Sturmian bounds for H₁₄¹³⁺ as a cube with a larger concentric octahedron

Nuclei 1–8 (charge 1) are 0.64 from the origin along (±1,±1,±1); nuclei 9–14 (charge 1) are 0.96 from the origin along ±x, ±y and ±z. They are held fixed. An electron in ℝ³, at distances r₁, …, r₁₄ from them, has H = −½Δ − 1/r₁ − … − 1/r₁₄ in atomic units. We enclose its ground energy E.

Bounds are rounded outwards (lower ones down, upper ones up), and the ratios Mv/v up for E's lower bound and down for its upper one. Gaps and percentages of −E come from the printed bounds.

The point group Oh makes the sites within {1–8} and {9–14} equivalent. The table gives the distances Rᵢⱼ, the potential of the other charges Zⱼ, and ⟨H⟩ (rounded up) in each nucleus's own 1s orbital. Distances, overlaps and matrices are shown rounded, but used unrounded.
site | to 1–8 | to 9–14 | Σ Zⱼ/Rᵢⱼ | 1s energy
1 | 0.739 (×3), 1.05 (×3), 1.28 | 0.789 (×3), 1.43 (×3) | 13.6 | −9.94
9 | 0.789 (×4), 1.43 (×4) | 1.36 (×4), 1.92 | 11.3 | −9.08
Site 1 gives E ≤ −9.94, and merging all 14 units of charge gives E ≥ −98.

In the inner product of −½Δ + k²/2, k/rᵢ = Σₙ Pᵢₙ/n, where Pᵢₙ projects on the n² Sturmians of shell n about site i (hydrogen orbitals, all with exponent k). So H ≥ −k²/2 exactly when K = Σ ZᵢPᵢₙ/n is at most k (Birman–Schwinger). Past shell N, replacing 1/n by 1/(N+1) raises K and gives a lower bound on E, while replacing it by 0 gives an upper bound. As Σₙ Pᵢₙ = 1, either leaves a finite matrix.

For N = 1, K ≤ 7 + ½Σ ZᵢPᵢ₁, and that sum's nonzero eigenvalues are those of Mᵢⱼ = S(Rᵢⱼ)Zⱼ, with the overlap S(R) = (1+kR)e^(−kR). For a positive v, the top one lies between the least and greatest (Mv)ᵢ/vᵢ (Collatz–Wielandt). At k = 7.7, S(0.739) = 0.023, S(0.789) = 0.016, S(1.05) = 0.0029, S(1.28) = 0.00057 and the rest are under 0.0005. Here are M, with its columns summed over equivalent sites, and a v:
M | 1–8 | 9–14 | v | Mv/v
1 | 1.077 | 0.050 | 1 | 1.127
9 | 0.066 | 1.001 | 1 | 1.068
So K ≤ 7 + 1.127/2 ≤ 7.7, and E ≥ −29.645.
For the upper bound, K ≥ Σ ZᵢPᵢ₁. At k = 3.15, S(0.739) = 0.324, S(0.789) = 0.291, S(1.05) = 0.160, S(1.28) = 0.089, S(1.36) = 0.073, S(1.43) = 0.061 and S(1.92) = 0.017. Here are M, with its columns summed over equivalent sites, and a v:
M | 1–8 | 9–14 | v | Mv/v
1 | 2.541 | 1.055 | 3 | 3.244
9 | 1.407 | 1.310 | 2 | 3.420
So K reaches 3.244 ≥ 3.15, and E ≤ −4.96125.

For N = 2, K ≤ 14/3 + Σ Zᵢ(2Pᵢ₁/3 + Pᵢ₂/6). The ground state is positive, hence symmetric, which leaves 6 functions: the 1s, the 2s and the 2p that points away from the centroid, each summed over equivalent sites and divided by the root of their number. With w = kR, overlaps along a bond are e^(−w) times −2w²/3 (1s, 2s), 1+w−2w²/3+w³/3 (2s, 2s), 2w(1+w)/3 (1s, facing 2p), w(1+w−w²)/3 (2s, facing 2p), 1+w−w³/3 (parallel 2pσ) and 1+w+w²/3 (2pπ). At k = 5.9, let G be the Gram matrix, and d be 5.9 − 14/3 divided by 2Zᵢ/3 or Zᵢ/6. Then G ≤ diag(d) proves K ≤ k.
G | 1s on 1–8 | 2s on 1–8 | 2p on 1–8 | 1s on 9–14 | 2s on 9–14 | 2p on 9–14 | d
1s on 1–8 | 1.255 | −0.665 | −0.519 | 0.194 | −0.513 | −0.471 | 1.85
2s on 1–8 | −0.665 | 2.216 | 0.829 | −0.513 | 0.942 | 0.736 | 7.4
2p on 1–8 | −0.519 | 0.829 | 1.994 | −0.097 | 0.199 | 0.472 | 7.4
1s on 9–14 | 0.194 | −0.513 | −0.097 | 1.012 | −0.058 | −0.046 | 1.85
2s on 9–14 | −0.513 | 0.942 | 0.199 | −0.058 | 1.188 | 0.144 | 7.4
2p on 9–14 | −0.471 | 0.736 | 0.472 | −0.046 | 0.144 | 1.134 | 7.4
diag(d) − G has the positive pivots 0.595, 4.44, 4.51, 0.600, 4.37 and 3.88, so E ≥ −17.405.

More shells, with k tuned, give these bounds in interval arithmetic. Only functions invariant under Oh are needed, as the ground state is positive.
N | functions | tail 14/(N+1) | lower | upper | gap/(−E) | time
1 | 2 | 7 | −28.6 | −5.1 | 157% | 20 ms
2 | 6 | 14/3 | −17.2 | −9.1 | 54% | 10 ms
3 | 12 | 7/2 | −15.4 | −12.4 | 20% | 10 ms
4 | 21 | 14/5 | −15.05 | −14.29 | 5.1% | 20 ms
6 | 51 | 2 | −15.001 | −14.959 | 0.28% | 20 ms
8 | 100 | 14/9 | −14.994 | −14.979 | 0.10% | 20 ms
12 | 274 | 14/13 | −14.9899 | −14.9848 | 0.034% | 90 ms
16 | 581 | 14/17 | −14.9889 | −14.9868 | 0.014% | 0.4 s
20 | 1058 | 2/3 | −14.9886 | −14.9875 | 0.0073% | 1.9 s
From N = 12 to 20 the gap falls like N^−3.0. The upper bound passes site 1's −9.94 by N = 3. An uncertified Ritz calculation in 638 Gaussians gives −14.9877.

A cut only misprices the weight beyond it. Here, uncertified, are the N = 20 trial state's weights ⟨Pᵢₙ⟩ in percent, the Gaussians' ⟨1/rᵢ⟩ = −∂E/∂Zᵢ, and the same derivative of the N = 2 lower bound.
site | n=1 | 2 | 3 | 4 | 5 | 6 | n>6 | ⟨1/rᵢ⟩ | at N=2
1 | 11.5 | 31.4 | 36.3 | 17.3 | 2.8 | 0.3 | 0.4 | 1.41 | 1.94
9 | 2.8 | 14.2 | 32.2 | 32.7 | 14.5 | 2.6 | 1.0 | 1.03 | 1.62
So ⟨−½Δ⟩ ≈ −14.99 + 8×1.41 + 6×1.03 ≈ 2.5. Cutting only some sites from 16 shells to 2 drops the lower bound from −14.99 to −16.15 for {9–14} (7.7% of −E) and −15.60 for {1–8} (4.1%).

Changing the charge of {1–8}, at N = 16:
charge | E
0.25 | [−6.9474, −6.9462]
0.5 | [−9.5085, −9.5073]
0.75 | [−12.2021, −12.2006]
1 | [−14.9889, −14.9868]
1.25 | [−17.8439, −17.8408]
1.5 | [−20.7506, −20.7463]
E is concave in it, with slope −8⟨1/r₁⟩. So the chords from 1 to 0.75 and 1.25 prove 1.3 ≤ ⟨1/r₁⟩ ≤ 1.43.